One electron in F₆C⁵⁹⁺, with neighbouring nuclei 0.5 bohr apart

Nuclei of charges 6, 9, 9, 9, 9, 9 and 9 are fixed with the last six 0.5 bohr from the first, along ±x, ±y and ±z. In atomic units and in the continuum, an electron has h = −∇²/2 − Σ Zₖ/rₖ. Bound its lowest level E.

Final and intermediate bounds are rounded outwards (lower ones down, upper ones up), with their coefficients rounded in the safe direction and distances between nuclei down. Gaps come from the printed bounds.

1. The united atom. With kinetic shares 1/10, 3/20, 3/20, 3/20, 3/20, 3/20, 3/20, h is an average of atoms of charge 60, so E ≥ −60²/2 = −1800.

2. One function on each nucleus. With K = (κ² − ∇²)/2, each 1/rₖ is K/κ on e^(−κrₖ) and at most K/(2κ) on its K-orthogonal complement (Coulomb Sturmians). In K's inner product their normalized overlap is S = (1 + κd)e^(−κd) at distance d. So h's nth level is at least −κ²/2 if Σ Zₖ + λₙ ≤ 2κ, where λₙ is the nth largest eigenvalue of SₖₗZₗ.
At κ = 34.6, S is at most 0.0001 (d = 0.5), 0.0001 (d = 0.5√2) and 0.0001 (d = 1), and λ₁ is at most the largest row sum with the weights 0.01, 1, 1, 1, 1, 1, 1:
nucleus 1: 6 + (54·0.0001)/0.01 = 6.54
nuclei 2, 3, 4, 5, 6 and 7: 9 + 0.06·0.0001 + 36·0.0001 + 9·0.0001 ≤ 9.005
As 60 + 9.005 ≤ 2·34.6, E ≥ −34.6²/2 ≥ −598.6.

3. A ball around each nucleus. For any vector field F, −∇² ≥ div F − F². Take F outward, of size Z(1 − x²) with x = r/a, in disjoint balls of radius a, and zero outside. In a ball that leaves the potential −W, with W ≤ Z²(1 − x²)²/2 + 2Zx/a + Σ Zₖ/(dₖ − ax), summed over the other nuclei at distances dₖ. That sum is convex, so it lies below its chord. The resulting quartic is convex for x ≥ 0.6, and below that x² − x⁴/2 ≥ 0.82x². Outside the balls the attraction is harmonic, so it peaks on a surface, where it's below W. Hence E ≥ −max W.
Nucleus 1, a = 0.15: the chord runs from 54/0.5 = 108 to 54/0.35 ≤ 154.3, so
W ≤ 126 + 126.3x − 36x² + 18x⁴ ≤ max(126 + 0.6·126.3 − 0.36·29.52, 234.3) = 234.3.
Nuclei 2, 3, 4, 5, 6 and 7, a = 0.35: the chord runs from 6/0.5 + 36/0.7071 + 9 ≤ 71.92 to 6/0.15 + 36/0.3571 + 9/0.65 ≤ 154.7, so
W ≤ 112.42 + 134.3x − 81x² + 81x⁴/2 ≤ max(112.42 + 0.6·134.3 − 0.36·66.42, 206.22) ≤ 206.3.
So E ≥ −234.3.

4. A trial state. Put e^(−s) at nucleus 1, with s = 6.6r. Its kinetic energy is (1/2)·6.6², and its potential is 6.6·v(s), with v = 1/s − (1/s + 1)e^(−2s).
Charge 6 at the centre: v = 1.
Charge 54 at distance 0.5: s = 3.3 and v ≥ 0.30125.
So E ≤ (1/2)·6.6² − 6.6·(6 + 54·0.30125) ≤ −125.1.

Result: −234.3 ≤ E ≤ −125.1. Relative to the trial state's total binding, 125.1, the gaps are 1339% (united atom), 378% (Sturmians) and 87.3% (balls). The nuclei repel by 324/0.5 + 972/(0.5√2) + 243 ≥ 2265.6, so the total is at least 2031.3, above the −81/2 of separated nuclei.

Second case. Nuclei of charges 6, 9, 9, 9, 9, 9 and 9 are fixed with the last six 1.2 bohr from the first, along ±x, ±y and ±z.

1. The united atom. As in the last case.

2. A ball around each nucleus.
Nucleus 1, a = 0.36: the chord runs from 54/1.2 = 45 to 54/0.84 ≤ 64.29, so
W ≤ 63 + 52.63x − 36x² + 18x⁴ ≤ max(63 + 0.6·52.63 − 0.36·29.52, 97.63) = 97.63.
Nuclei 2, 3, 4, 5, 6 and 7, a = 0.84: the chord runs from 6/1.2 + 36/1.697 + 9/2.4 ≤ 29.97 to 6/0.36 + 36/0.857 + 9/1.56 ≤ 64.45, so
W ≤ 70.47 + 55.91x − 81x² + 81x⁴/2 ≤ max(70.47 + 55.91²/(4·66.42), 85.88) = 85.88.
So E ≥ −97.63.

3. A trial state. Put e^(−s) at nucleus 2, with s = 9r. Its kinetic energy is (1/2)·9², and its potential is 9·v(s), with v = 1/s − (1/s + 1)e^(−2s).
Charge 9 at the centre: v = 1.
Charge 6 at distance 1.2: s = 10.8 and v ≥ 0.092592.
Charge 36 at distance 1.2√2: s ≤ 15.274 and v ≥ 0.065470.
Charge 9 at distance 2.4: s = 21.6 and v ≥ 0.046296.
So E ≤ (1/2)·9² − 9·(9 + 6·0.092592 + 36·0.065470 + 9·0.046296) ≤ −70.46.

Result: −97.63 ≤ E ≤ −70.46. Relative to the trial state's total binding, 70.46, the gaps are 2455% (united atom) and 38.6% (balls). The nuclei repel by 324/1.2 + 972/(1.2√2) + 243/2.4 ≥ 944.00, so the total is at least 846.37, above the −81/2 of separated nuclei.

Third case. Nuclei of charges 6, 9, 9, 9, 9, 9 and 9 are fixed with the last six 3 bohr from the first, along ±x, ±y and ±z.

1. The united atom. As in the last case.

2. A ball around each nucleus.
Nucleus 1, a = 1.5: the chord runs from 54/3 = 18 to 54/1.5 = 36, so
W ≤ 36 + 26x − 36x² + 18x⁴ ≤ max(36 + 26²/(4·29.52), 44) = 44.
Nuclei 2, 3, 4, 5, 6 and 7, a = 1.5: the chord runs from 6/3 + 36/4.242 + 9/6 ≤ 11.99 to 6/1.5 + 36/2.742 + 9/4.5 ≤ 19.13, so
W ≤ 52.49 + 19.14x − 81x² + 81x⁴/2 ≤ max(52.49 + 19.14²/(4·66.42), 31.13) ≤ 53.87.
So E ≥ −53.87.

3. A trial state. Put e^(−s) at nucleus 2, with s = 9r. Its kinetic energy is (1/2)·9², and its potential is 9·v(s), with v = 1/s − (1/s + 1)e^(−2s).
Charge 9 at the centre: v = 1.
Charge 6 at distance 3: s = 27 and v ≥ 0.037037.
Charge 36 at distance 3√2: s ≤ 38.184 and v ≥ 0.026188.
Charge 9 at distance 6: s = 54 and v ≥ 0.018518.
So E ≤ (1/2)·9² − 9·(9 + 6·0.037037 + 36·0.026188 + 9·0.018518) ≤ −52.48.

Result: −53.87 ≤ E ≤ −52.48. Relative to the trial state's total binding, 52.48, the gaps are 3330% (united atom) and 2.6% (balls). The nuclei repel by 324/3 + 972/(3√2) + 243/6 ≥ 377.60, so the total is at least 323.73, above the −81/2 of separated nuclei.